Staging in an intercalation compound, with V₂, V₃, V₄, V₅, V₆, W and μ

Each gallery of an infinite layered host is empty or full, n = 0 or 1, and full galleries must be at least 2 apart. The energy is the sum over i of w = V₂nᵢ₋₂nᵢ + V₃nᵢ₋₃nᵢ + V₄nᵢ₋₄nᵢ + V₅nᵢ₋₅nᵢ + V₆nᵢ₋₆nᵢ + Wnᵢ₋₄nᵢ₋₂nᵢ − μnᵢ. Bound the least energy per gallery, E₀, over all sequences, for (V₂, V₃, V₄, V₅, V₆, W, μ) = (−6, 3, 5, 4, 4, 2, 4), (3, 1, 2, 1, 2, −2, 5) and (−4, 7, 7, 5, 1, −1, 6).

A sequence is a walk v → v′ on 21 states, the last six symbols, and w(x) is the cost of appending x, with × if that is forbidden. For any function u, u(v′) − u(v) telescopes, so E₀ ≥ min [w + u(v′) − u(v)] over all steps. Any cycle's mean cost is an upper bound, and the best u reaches the minimum mean cycle.

For (−6, 3, 5, 4, 4, 2, 4), no step is cheaper than appending 1 to 000010, so E₀ ≥ −6 − 4 = −10. Howard's policy iteration chooses one step p from each state, at first the cheapest. It keeps the best cycle, reroutes the states that miss it, and solves u(v) = w − (cycle mean) + u(v′) along p. The next round takes the steps of least w + u(v′). The table gives each round's p, after rerouting, and its u.

v | w(0) | w(1) | p₁ | u₁ | p₂ | u₂
000000 | 0 | −4 | 1 | 0 | 1 | 0
000001 | 0 | × | 0 | 27/11 | 0 | 22/9
000010 | 0 | −10 | 1 | 10/11 | 1 | 8/9
000100 | 0 | −1 | 1 | 7 | 0 | 56/9
000101 | 0 | × | 0 | 103/11 | 0 | 28/3
001000 | 0 | 1 | 0 | 51/11 | 0 | 14/3
001001 | 0 | × | 0 | 71/11 | 0 | 58/9
001010 | 0 | −3 | 1 | 86/11 | 0 | 70/9
010000 | 0 | 0 | 0 | 34/11 | 0 | 28/9
010001 | 0 | × | 0 | 71/11 | 0 | 58/9
010010 | 0 | −6 | 1 | 54/11 | 1 | 44/9
010100 | 0 | 3 | 0 | 68/11 | 0 | 56/9
010101 | 0 | × | 0 | 102/11 | 0 | 28/3
100000 | 0 | 0 | 0 | 17/11 | 0 | 14/9
100001 | 0 | × | 0 | 27/11 | 0 | 22/9
100010 | 0 | −6 | 1 | 54/11 | 1 | 44/9
100100 | 0 | 3 | 0 | 68/11 | 0 | 56/9
100101 | 0 | × | 0 | 103/11 | 0 | 28/3
101000 | 0 | 5 | 0 | 51/11 | 0 | 14/3
101001 | 0 | × | 0 | 71/11 | 0 | 58/9
101010 | 0 | 1 | 0 | 85/11 | 0 | 70/9

Gaps are relative to the full range of the energy per gallery, from the minimum to the maximum mean cycle, 23/9.
Round 1: repeating (10101000000) gives E₀ ≤ −17/11. The worst step, 000100 → 001000, gives E₀ ≥ 51/11 − 7 = −26/11, a gap of 32%.
Round 2: repeating (101000000) gives E₀ ≤ −14/9. Take u = u₂. Then no excess Δ = w + u(v′) − u(v) + 14/9 is negative:

v | u | Δ(0) | Δ(1)
000000 | 0 | 14/9 | 0
000001 | 22/9 | 0 | ×
000010 | 8/9 | 62/9 | 0
000100 | 56/9 | 0 | 7/9
000101 | 28/3 | 0 | ×
001000 | 14/3 | 0 | 13/3
001001 | 58/9 | 0 | ×
001010 | 70/9 | 0 | 1/9
010000 | 28/9 | 0 | 8/9
010001 | 58/9 | 0 | ×
010010 | 44/9 | 26/9 | 0
010100 | 56/9 | 0 | 43/9
010101 | 28/3 | 0 | ×
100000 | 14/9 | 0 | 22/9
100001 | 22/9 | 0 | ×
100010 | 44/9 | 26/9 | 0
100100 | 56/9 | 0 | 43/9
100101 | 28/3 | 0 | ×
101000 | 14/3 | 0 | 25/3
101001 | 58/9 | 0 | ×
101010 | 70/9 | 0 | 37/9

Δ vanishes along 000101 → 001010 → 010100 → 101000 → 010000 → 100000 → 000000 → 000001 → 000010 → 000101, which repeats (000000101), with spacings 7 and 2, so E₀ = (V₂ − 2μ)/9 = −14/9. No other cycle ties. A cheapest fault, …(000000101) 01000000101 (000000101)…, pays 1/9 on 001010 → 010101. Now vary μ alone. As E₀ is concave, certificates at the crossings and limits (not shown) prove the whole table.

a ground state | E₀ | range
(0) | 0 | μ ≤ −3
(000000101) | (−6 − 2μ)/9 | −3 ≤ μ ≤ 21/5
(00000010101) | (−5 − 3μ)/11 | 21/5 ≤ μ ≤ 17/3
(000010101) | (−1 − 3μ)/9 | 17/3 ≤ μ ≤ 61/6
(0010101) | (6 − 3μ)/7 | 61/6 ≤ μ ≤ 23
(01) | (5 − μ)/2 | μ ≥ 23

For (3, 1, 2, 1, 2, −2, 5), no step is cheaper than appending 1 to 000000, so E₀ ≥ −5.

v | w(0) | w(1) | p₁ | u₁ | p₂ | u₂ | p₃ | u₃
000000 | 0 | −5 | 1 | −25/7 | 1 | −4 | 1 | −3
000001 | 0 | × | 0 | 4/7 | 0 | 1/7 | 0 | 1
000010 | 0 | −2 | 1 | −2/7 | 0 | −5/7 | 0 | 0
000100 | 0 | −4 | 1 | −11/7 | 1 | −11/7 | 1 | −1
000101 | 0 | × | 0 | 6/7 | 0 | 6/7 | 0 | 2
001000 | 0 | −3 | 1 | −2 | 1 | −2 | 0 | −1
001001 | 0 | × | 0 | 11/7 | 0 | 11/7 | 0 | 2
001010 | 0 | −2 | 1 | 0 | 1 | 0 | 1 | 1
010000 | 0 | −4 | 1 | −18/7 | 1 | −3 | 1 | −2
010001 | 0 | × | 0 | 1/7 | 0 | 1/7 | 0 | 1
010010 | 0 | −1 | 1 | 5/7 | 1 | 5/7 | 0 | 1
010100 | 0 | −3 | 1 | −4/7 | 1 | −4/7 | 0 | 0
010101 | 0 | × | 0 | 8/7 | 0 | 8/7 | 0 | 2
100000 | 0 | −3 | 1 | −11/7 | 0 | −22/7 | 0 | −2
100001 | 0 | × | 0 | 4/7 | 0 | 1/7 | 0 | 1
100010 | 0 | 0 | 0 | −5/7 | 0 | −5/7 | 0 | 0
100100 | 0 | −2 | 1 | 3/7 | 0 | −8/7 | 0 | 0
100101 | 0 | × | 0 | 6/7 | 0 | 6/7 | 0 | 2
101000 | 0 | −1 | 1 | 0 | 0 | −15/7 | 0 | −1
101001 | 0 | × | 0 | 11/7 | 0 | 11/7 | 0 | 2
101010 | 0 | 0 | 0 | 2/7 | 0 | 2/7 | 0 | 1

Gaps are relative to the full range, 1.
Round 1: repeating (1001010) gives E₀ ≤ −6/7. The worst step, 101000 → 010000, gives E₀ ≥ −18/7, a gap of 171%.
Round 2: repeating (1001010) gives E₀ ≤ −6/7. The worst step, 010010 → 100100, gives E₀ ≥ −8/7 − 5/7 = −13/7, a gap of 100%.
Round 3: repeating (01000010) gives E₀ ≤ −1. Take u = u₃. Then no excess Δ = w + u(v′) − u(v) + 1 is negative:

v | u | Δ(0) | Δ(1)
000000 | −3 | 1 | 0
000001 | 1 | 0 | ×
000010 | 0 | 0 | 1
000100 | −1 | 1 | 0
000101 | 2 | 0 | ×
001000 | −1 | 0 | 0
001001 | 2 | 0 | ×
001010 | 1 | 0 | 0
010000 | −2 | 1 | 0
010001 | 1 | 0 | ×
010010 | 1 | 0 | 1
010100 | 0 | 0 | 0
010101 | 2 | 0 | ×
100000 | −2 | 0 | 1
100001 | 1 | 0 | ×
100010 | 0 | 0 | 3
100100 | 0 | 0 | 1
100101 | 2 | 0 | ×
101000 | −1 | 0 | 2
101001 | 2 | 0 | ×
101010 | 1 | 0 | 2

Δ vanishes along 001001 → 010010 → 100100 → 001000 → 010001 → 100010 → 000100 → 001001, which repeats (0001001), with spacings 4 and 3, so E₀ = (V₃ + V₄ − 2μ)/7 = −1. Other cycles, such as (00001001), have no excess either. In all, 11 steps on 10 states lie on such cycles. The largest eigenvalue of their adjacency matrix is the root 1.0970 of x⁸ − x − 1, whose logarithm, 0.093, is the residual entropy per gallery. Now vary μ alone.

a ground state | E₀ | range
(0) | 0 | μ ≤ 0
(0000001) | −μ/7 | 0 ≤ μ ≤ 7/4
(0000001001) | (1 − 2μ)/10 | 7/4 ≤ μ ≤ 3
(00001001) | (1 − μ)/4 | 3 ≤ μ ≤ 5
(0001001) | (3 − 2μ)/7 | 5 ≤ μ ≤ 6
(0010101) | (9 − 3μ)/7 | 6 ≤ μ ≤ 17
(01) | (5 − μ)/2 | μ ≥ 17

For (−4, 7, 7, 5, 1, −1, 6), no step is cheaper than appending 1 to 000010, so E₀ ≥ −4 − 6 = −10.

v | w(0) | w(1) | p₁ | u₁ | p₂ | u₂ | p₃ | u₃
000000 | 0 | −6 | 1 | −25/2 | 1 | −33/8 | 1 | −41/10
000001 | 0 | × | 0 | −8 | 0 | 0 | 0 | 0
000010 | 0 | −10 | 1 | −19/2 | 1 | −15/8 | 1 | −19/10
000100 | 0 | 1 | 0 | −9/2 | 0 | 5/2 | 0 | 13/5
000101 | 0 | × | 0 | −1 | 0 | 25/4 | 0 | 31/5
001000 | 0 | 1 | 0 | −6 | 0 | 5/8 | 0 | 7/10
001001 | 0 | × | 0 | −3 | 0 | 5 | 0 | 5
001010 | 0 | −4 | 1 | −5/2 | 0 | 35/8 | 1 | 43/10
010000 | 0 | −1 | 1 | −15/2 | 0 | −5/4 | 0 | −6/5
010001 | 0 | × | 0 | −7 | 0 | 1 | 0 | 1
010010 | 0 | −5 | 1 | −9/2 | 1 | 25/8 | 1 | 31/10
010100 | 0 | 6 | 0 | −9/2 | 0 | 5/2 | 0 | 13/5
010101 | 0 | × | 0 | 0 | 0 | 25/4 | 0 | 32/5
100000 | 0 | −5 | 1 | −23/2 | 1 | −25/8 | 1 | −31/10
100001 | 0 | × | 0 | −8 | 0 | 0 | 0 | 0
100010 | 0 | −9 | 1 | −17/2 | 1 | −7/8 | 1 | −9/10
100100 | 0 | 2 | 0 | −9/2 | 0 | 5/2 | 0 | 13/5
100101 | 0 | × | 0 | −1 | 0 | 25/4 | 0 | 31/5
101000 | 0 | 2 | 0 | −6 | 0 | 5/8 | 0 | 7/10
101001 | 0 | × | 0 | −3 | 0 | 5 | 0 | 5
101010 | 0 | −3 | 1 | −3/2 | 0 | 35/8 | 0 | 9/2

Gaps are relative to the full range, 77/30.
Round 1: repeating (01) gives E₀ ≤ −3/2. The worst step, 010000 → 100000, gives E₀ ≥ −23/2 + 15/2 = −4, a gap of 97%.
Round 2: repeating (01000001) gives E₀ ≤ −15/8. The worst step, 001010 → 010101, gives E₀ ≥ −4 + 25/4 − 35/8 = −17/8, a gap of 9.7%.
Round 3: repeating (0101000001) gives E₀ ≤ −19/10. Take u = u₃. Then no excess Δ = w + u(v′) − u(v) + 19/10 is negative:

v | u | Δ(0) | Δ(1)
000000 | −41/10 | 19/10 | 0
000001 | 0 | 0 | ×
000010 | −19/10 | 32/5 | 0
000100 | 13/5 | 0 | 53/10
000101 | 31/5 | 0 | ×
001000 | 7/10 | 0 | 16/5
001001 | 5 | 0 | ×
001010 | 43/10 | 1/5 | 0
010000 | −6/5 | 0 | 21/10
010001 | 1 | 0 | ×
010010 | 31/10 | 7/5 | 0
010100 | 13/5 | 0 | 103/10
010101 | 32/5 | 0 | ×
100000 | −31/10 | 9/10 | 0
100001 | 0 | 0 | ×
100010 | −9/10 | 27/5 | 0
100100 | 13/5 | 0 | 63/10
100101 | 31/5 | 0 | ×
101000 | 7/10 | 0 | 21/5
101001 | 5 | 0 | ×
101010 | 9/2 | 0 | 4/5

Δ vanishes along 010101 → 101010 → 010100 → 101000 → 010000 → 100000 → 000001 → 000010 → 000101 → 001010 → 010101, which repeats (0000010101), with spacings 6, 2 and 2, so E₀ = (2V₂ + V₄ + V₆ + W − 3μ)/10 = −19/10. No other cycle ties. A cheapest fault, …(0000010101) 000001010000010101 (0000010101)…, pays 1/5 on 001010 → 010100. Now vary μ alone.

a ground state | E₀ | range
(0) | 0 | μ ≤ −2
(000000101) | (−4 − 2μ)/9 | −2 ≤ μ ≤ 5/2
(00000101) | (−3 − 2μ)/8 | 5/2 ≤ μ ≤ 11/2
(0000010101) | (−1 − 3μ)/10 | 11/2 ≤ μ ≤ 8
(01) | (3 − μ)/2 | μ ≥ 8